A moment hierarchy for spins 1 on a cage of 16 corner-sharing triangles

All 24 sites have spin s = 1. H = Σ J Sᵢ·Sⱼ over 48 bonds:
J = 1 on the path 1–2–…–24, 1–3, 1–6, 1–15, 2–19, 2–24, 3–5, 4–8, 4–9, 5–7, 6–15, 7–11, 8–11, 9–23, 10–12, 10–23, 12–14, 13–17, 13–21, 14–16, 16–18, 17–21, 18–20, 19–24, 20–22, 22–24
It has 2.8×10¹¹ states and 8 site symmetries. Enclose its ground-state energy E₀.

Bounds are rounded outwards (lower ones down, upper ones up). Gaps and percentages come from the printed bounds.

Luttinger–Tisza. The matrix J has det(x − J) = x(x + 2)⁹(x − 2)(x − 4)(x² − 2)(x² − 4x + 2)(x⁴ − 4x³ + 2x² + 4x − 2)². Its lowest eigenvalue is −2 (9-fold), so J + μ ⪰ 0 for μ = 2. Then H + ½Σ μSᵢ² is a sum of squares, and E₀ ≥ −½Σ μ s(s+1) = −½(24×2×2) ≥ −48.000. With s² instead, unentangled states have ⟨H⟩ ≥ −24.000.

Or split H into solvable pieces and their symmetry images, and add up the minima. S(A) sums the spins on the sites A:
  0.5 S(1,2,3)² ≥ 0 [8 images]
  0.5 S(3,4,5)² ≥ 0 [8 images]
Subtract the squares' s(s+1) terms, 24×2 = 48. So E₀ ≥ −48.

Singlets on 1–3, 2–19, 4–8, 5–7, 6–15, 9–23, 10–11, 12–13, 14–16, 17–21, 18–20, 22–24 give E₀ ≤ −12×2 = −24.

Matrix-product states of spin 0 keeping 10, 30, 100 and 300 multiplets (46 s) certify E₀ ≤ −33.339, −34.304, −34.532 and −34.568. From below, minimize ⟨H⟩ over moments that obey ⟨O†O⟩ ≥ 0 for O in a growing span of operators, and two commutator conditions that any ground state meets. Quadratics are Sᵢ·Sⱼ, Sᵢ×Sⱼ and the symmetric traceless tensors SᵢᵃSⱼᵇ (also with i = j). Gaps are relative to the best trial energy, −34.568:
  the identity and the 24 spins, which is Luttinger–Tisza with the best μ (45 moments, <0.1 s): E₀ ≥ −48.000, gap 39%
  + quadratics on the 48 bonds (638 moments, 0.6 s): E₀ ≥ −38.328, gap 11%
  + ⟨[H, Sᵢ·Sⱼ×Sₖ]⟩ = 0 on connected sites, where it needs no new moments (638 moments, 0.4 s): no gain at this precision
  + ⟨[O†, [H, O]]⟩ ≥ 0 on bonds (638 moments, 0.9 s): E₀ ≥ −37.707, gap 9.1%
So −1.5712 ≤ E₀/24 ≤ −1.4403. Entanglement gains at least −24 + 34.568 = 10.568, and the enclosure's width, 3.139, is 30% of that.

The quadratics gain 9.672 in reaching −38.328. That bound falls to −38.593 (3% of the gain lost) without Sᵢ·Sⱼ, falls to −46.044 (80% of the gain lost) without Sᵢ×Sⱼ and barely changes without the tensors.

Uncertified mean ⟨Sᵢ·Sⱼ⟩ in the last relaxation (trial state in brackets), for 66 of the 276 pairs:
  distance 1: −0.763 (−0.704) on 8 pairs like 1–2, −0.839 (−0.742) on 8 pairs like 1–3, −0.745 (−0.704) on 8 pairs like 2–3, −0.741 (−0.700) on 8 pairs like 3–4, −0.818 (−0.732) on 8 pairs like 3–5, −0.808 (−0.740) on 8 pairs like 4–5
  distance 2: 0.106 (0.024) on 8 pairs like 1–4
  distance 3: −0.108 (−0.002) on 4 pairs like 1–8
  distance 4: 0.169 (0.191) on 2 pairs like 1–10
  distance 5: −0.053 (−0.033) on 4 pairs like 4–17
The pieces' gap of 39% arises as the trial state's unrounded correlations give 0.5 S(1,2,3)² ≈ 0.85 against 0 and 0.5 S(3,4,5)² ≈ 0.83 against 0.

With ⟨H⟩ at most the trial energy, quadratics and commutators certify that in any ground state ⟨Sᵢ·Sⱼ⟩, averaged over the 8 pairs like 3–4, is in [−1.431, 0.404], which leaves its sign open. Likewise S(S+1) ≤ 44.3, so the total spin is at most 6.